Weighted Anderson clusters for the spin-½ Heisenberg J₁–J₃ chain

Each site n ∈ ℤ has a spin Sₙ of length ½ (ħ = 1), and

H = Σₙ [Sₙ·Sₙ₊₁ + 0.75 Sₙ·Sₙ₊₃].

Bound the ground-state energy per site, e, by sharing each coupling among its copies in a finite cluster, equally and then optimally.

Gaps and percentage ranges come from the printed, rounded bounds, and the ranges are rounded outwards (lower ends down, upper ends up).

If the translates of K add up to H, then e is at least K's lowest level. All bounds are verified and rounded outwards. On S₁…S₄, equal shares give

K = (1/3) (S₁·S₂ + S₂·S₃ + S₃·S₄) + (3/4) S₁·S₄.

For total spin 0, with S₁ + S₂ of length 0 or 1, the matrix is [[−1/2, 13√3/48], [13√3/48, −3/8]]. The sectors of K begin at −(21 + 2√129)/48 ≈ −0.911 for total spin 0 (2 multiplets), −0.538 for 1 (3) and 0.4375 for 2 (1). So e ≥ −0.911.

The lowest multiplet has ⟨S₁·S₂⟩ = −0.32, ⟨S₂·S₃⟩ = −0.65 and ⟨S₃·S₄⟩ = −0.32. To first order, moving part of a positive coupling to a copy with a higher mean raises the level. Optimizing and rounding gives

K = 0.45 S₁·S₂ + 0.1 S₂·S₃ + 0.45 S₃·S₄ + 0.75 S₁·S₄.

For total spin 0, with S₁ + S₂ of length 0 or 1, the matrix is [[−27/40, 17√3/80], [17√3/80, −1/5]]. The sectors of K begin at −(35 + 2√307)/80 ≈ −0.876 for total spin 0, −0.608 for 1 and 0.4375 for 2. So e ≥ −0.876. This cluster's −0.875 in the table below uses the shares before rounding.

Matrix-product states of bond dimension χ give e ≤ −0.538 (χ = 2), −0.596 (χ = 4), −0.609 (χ = 8), −0.612 (χ = 16) and −0.613 (χ = 48). The table has each cluster's lower bound with equal shares, that level's total spin, and the bound with optimized shares. A gap is the distance to −0.613 as a fraction of |e| ≈ 0.613.

cluster | states | equal shares | total spin | gap | optimized | gap | time
S₁…S₄ | 16 | −0.911 | 0 | 49% | −0.875 | 43% | 0.01 s
S₁…S₅ | 32 | −0.744 | ½ | 21% | −0.743 | 21% | 0.01 s
S₁…S₆ | 64 | −0.755 | 0 | 23% | −0.743 | 21% | 0.01 s
S₁…S₇ | 128 | −0.686 | ½ | 12% | −0.660 | 7.7% | 0.04 s
S₁…S₈ | 256 | −0.695 | 0 | 13% | −0.660 | 7.7% | 0.2 s
S₁…S₉ | 512 | −0.664 | ½ | 8.3% | −0.647 | 5.5% | 0.2 s
S₁…S₁₀ | 1024 | −0.673 | 0 | 9.8% | −0.645 | 5.2% | 1 s
S₁…S₁₁ | 2048 | −0.654 | ½ | 6.7% | −0.635 | 3.6% | 1 s
S₁…S₁₂ | 4096 | −0.660 | 0 | 7.7% | −0.634 | 3.4% | 6 s
S₁…S₁₃ | 8192 | −0.647 | ½ | 5.5% | −0.629 | 2.6% | 8 s
S₁…S₁₄ | 16384 | −0.652 | 0 | 6.4% | −0.629 (unconverged) | 2.6% | 16 s

So −0.629 ≤ e ≤ −0.613. The lower bound comes from the row S₁…S₁₃, whose shares are listed below. Optimized, S₁…S₁₀ already beats the −0.647 of 13 spins with equal shares. On S₁…S₁₁ optimizing gains 0.019. With the rest kept equal, reweighting Sₙ·Sₙ₊₁ alone recovers 71% of the unrounded gain; Sₙ·Sₙ₊₃ alone, 13% (separate gains need not add up).

On S₁…S₁₃, the rounded shares below, listed from left to right, prove e ≥ −0.629. At the optimum, some state of the lowest level gives all copies of a term one mean. The means are uncertified.

term | copies' means at equal shares | new shares | common mean at the optimum | trial state
Sₙ·Sₙ₊₁ | −0.48, −0.40, −0.39, −0.36, −0.38, −0.37, −0.37, −0.38, −0.36, −0.39, −0.40, −0.48 | 0.01, 0.01, 0.07, 0.12, 0.13, 0.16, 0.16, 0.13, 0.12, 0.07, 0.01, 0.01 | −0.393 | −0.392
Sₙ·Sₙ₊₃ | −0.39, −0.32, −0.35, −0.30, −0.31, −0.31, −0.30, −0.35, −0.32, −0.39 | 0.05, 0.05, 0.06, 0.12, 0.1, 0.09, 0.12, 0.06, 0.05, 0.05 | −0.314 | −0.295

The classical energy is −0.4375, so fluctuations deepen it by 40.1 to 43.8%. Linear spin-wave theory gives −0.5970, above [−0.629, −0.613].

With coupling J on Sₙ·Sₙ₊₃, the cluster S₁…S₄ has these rounded best shares. The upper bounds use χ ≤ 16.

J | equal-share bound | shares of Sₙ·Sₙ₊₁ | e ≥ | e ≤
0.375 | −0.688 | 0.345, 0.31, 0.345 | −0.688 | −0.514
1.125 | −1.164 | 0.5, 0, 0.5 | −1.066 | −0.731
1.5 | −1.429 | 0.625, −0.25, 0.625 | −1.25 | −0.863
2.25 | −1.974 | 0.55, −0.1, 0.55 | −1.745 | −1.150